The vertical singlet–triplet gap of the pentadienyl anion, by partitioning

The pentadienyl anion, C₅H₇⁻, is the planar all-trans zigzag CH₂–CH–CH–CH–CH₂, numbered 1 to 5 in that order. Its chain bonds lie in the yz plane at ±30° to +y, with the even atoms towards +z, and all its angles are 120°. Its bonds, and their symmetric copies, are C1–C2 = 1.39, C2–C3 = 1.43 and C–H = 1.09 Å. Ĥ is the Coulomb Hamiltonian of 6 π electrons (32 more are frozen) in 5 orbitals: π₁² π₂² π₃² of Hartree–Fock (RHF) in cc-pVDZ, and the 2 virtual π combinations closest to the STO-3G space. Its rounded integrals define a finite-basis problem, not the continuum one. Energies are in mEh, with totals counted from E(RHF) = −193.325 Eh. The Fock levels are π₁ −247 (31% on C3), π₂ −162 (29% each on C1 and C5), π₃ −9 (39% on C3), π₄ 455 (29% each on C2 and C4) and π₅ 594 (30% on C3). Percentages are uncertified weights of orbitals on atoms and, below, of vectors in excitations i → a of the RHF determinant (only the largest are listed). The active orbitals are then relaxed to minimize the mean energy of the two states below (CASSCF), and keep their names.

Bound G = E(triplet) − E(singlet) between the lowest states of each spin in these orbitals (labels in C₂v), from growing sets of perturbatively selected configurations. Bounds are rounded outwards. Widths are taken from the printed bounds; other table entries, intermediate steps and diagnostics use unrounded values.

As an exception, the bounds on G come from the printed bounds on the two energies. The Ritz bound U is rounded up.

Each set starts from the heaviest configuration in its spin's lowest state, as found by an untimed diagonalization. The kept configurations give a Ritz bound U, with residual r. Replacing Ĥ's block among the others by anything smaller gives a lower bound, as a small Schur complement. Two choices are a flat floor q, and a scaled diagonal U + κ(D − U), with D each configuration's mean energy. The best q and κ are found from that whole block, and proved by Cholesky factorizations. For small r, the scaled bound is usually about U − e₂/κ, where e₂ = Σr²/(D − U) is the second-order correction.

The singlet (28 ¹A₁ states) starts from RHF's occupations. Its largest second-order terms are 8.89 (π₃² → π₄²), 6.38 (π₁ π₂ → π₄ π₅) and 6.37 (π₂² → π₄²). With a residual norm of 164.77 and q = 181, the flat bound is 91.37 − √(89.63² + 164.77²) ≈ −97.
kept | ms | U | ‖r‖ | q | flat bound | e₂ | κ | scaled bound | state that limits κ
1 | 2 | 1.8 | 165 | 181 | −96.2 | 40.2 | 0.40 | −75.2 | 35% π₃² → π₄²
2 | 2 | −6.9 | 150 | 266 | −73.7 | 29.3 | 0.51 | −57.7 | 30% π₂ π₃ → π₄ π₅
4 | 1 | −15.2 | 130 | 303 | −64.1 | 21.2 | 0.58 | −51.0 | 21% π₂² → π₄²
7 | 2 | −25.9 | 108 | 310 | −66.8 | 13.8 | 0.64 | −49.7 | 25% π₃ → π₅
9 | 2 | −32.8 | 69.2 | 311 | −51.4 | 5.55 | 0.66 | −42.9 | 24% π₁ π₃ → π₅²
13 | 2 | −37.9 | 44.9 | 313 | −44.4 | 1.80 | 0.67 | −40.8 | 46% π₃ → π₅
With 9 kept, the scaled bound is 3.1 under the uncertified −39.757, and the flat one 12. Plain U − e₂ is no bound: with 1 kept it gives −38.4, above that −39.757.

The triplet (24 ³B₂ states) starts from π₃ → π₄. Its largest second-order terms are 14.1 (π₂ → π₅), 8.58 (π₁ π₃ → π₄ π₅) and 4.28 (π₂ π₃ → π₄²). With a residual norm of 146.36 and q = 230, the flat bound is 166.32 − √(63.68² + 146.36²) ≈ 6.7.
kept | ms | U | ‖r‖ | q | flat bound | e₂ | κ | scaled bound | state that limits κ
1 | 2 | 102.7 | 146 | 230 | 6.7 | 44.2 | 0.43 | 29.4 | 39% π₂ → π₅
2 | 2 | 89.2 | 122 | 245 | 21.3 | 23.1 | 0.49 | 47.2 | 32% π₁ → π₄
5 | 2 | 84.2 | 115 | 248 | 23.5 | 19.1 | 0.51 | 50.2 | 31% π₁ → π₄
6 | 1 | 80.3 | 102 | 248 | 30.5 | 14.7 | 0.51 | 53.5 | 31% π₁ → π₄
8 | 1 | 76.8 | 101 | 356 | 42.4 | 12.7 | 0.67 | 57.5 | 33% π₂² → π₄ π₅
12 | 2 | 72.3 | 92.6 | 496 | 51.7 | 9.49 | 0.71 | 58.5 | 30% π₁ π₂ → π₄²
With 8 kept, the scaled bound is 5.3 under the uncertified 62.769, and the flat one 20. Plain U − e₂ is no bound: with 2 kept it gives 66.1, above that 62.769. Ignoring the signs outside the kept 8, as Gershgorin's discs do, would cut κ from 0.67 to 0.38.

Factorizations show that no other symmetry of either spin in this space falls below its bound. Row by row, with the better lower bound, G lies in [27.6, 177.9], [54.1, 146.9], [65.4, 135.2], [79.4, 130.0], [90.3, 119.7] and [96.4, 113.1]. The last is [2.62, 3.08] eV, with a width of 16% of the uncertified |G| = 102.5 mEh. In this space the singlet is lower, as row 1 is the first to show.

Varying C1–C2, with new orbitals and about 45% kept:
C1–C2 | singlet | energy | triplet | energy | G
1.20 Å | ¹A₁, 96% RHF's occupations | [49.5, 50.8] | ³B₂, 93% π₃ → π₄ | [194.8, 204.2] | [144.0, 154.7]
1.39 Å | ¹A₁, 93% RHF's occupations | [−40.8, −37.9] | ³B₂, 91% π₃ → π₄ | [58.5, 72.3] | [96.4, 113.1]
1.50 Å | ¹A₁, 91% RHF's occupations | [−19.3, −15.3] | ³B₂, 91% π₃ → π₄ | [60.4, 70.8] | [75.7, 90.1]
1.70 Å | ¹A₁, 87% RHF's occupations | [75.2, 80.1] | ³B₂, 91% π₃ → π₄ | [131.0, 138.9] | [50.9, 63.7]

So G falls at each step from 1.20 Å to 1.70 Å.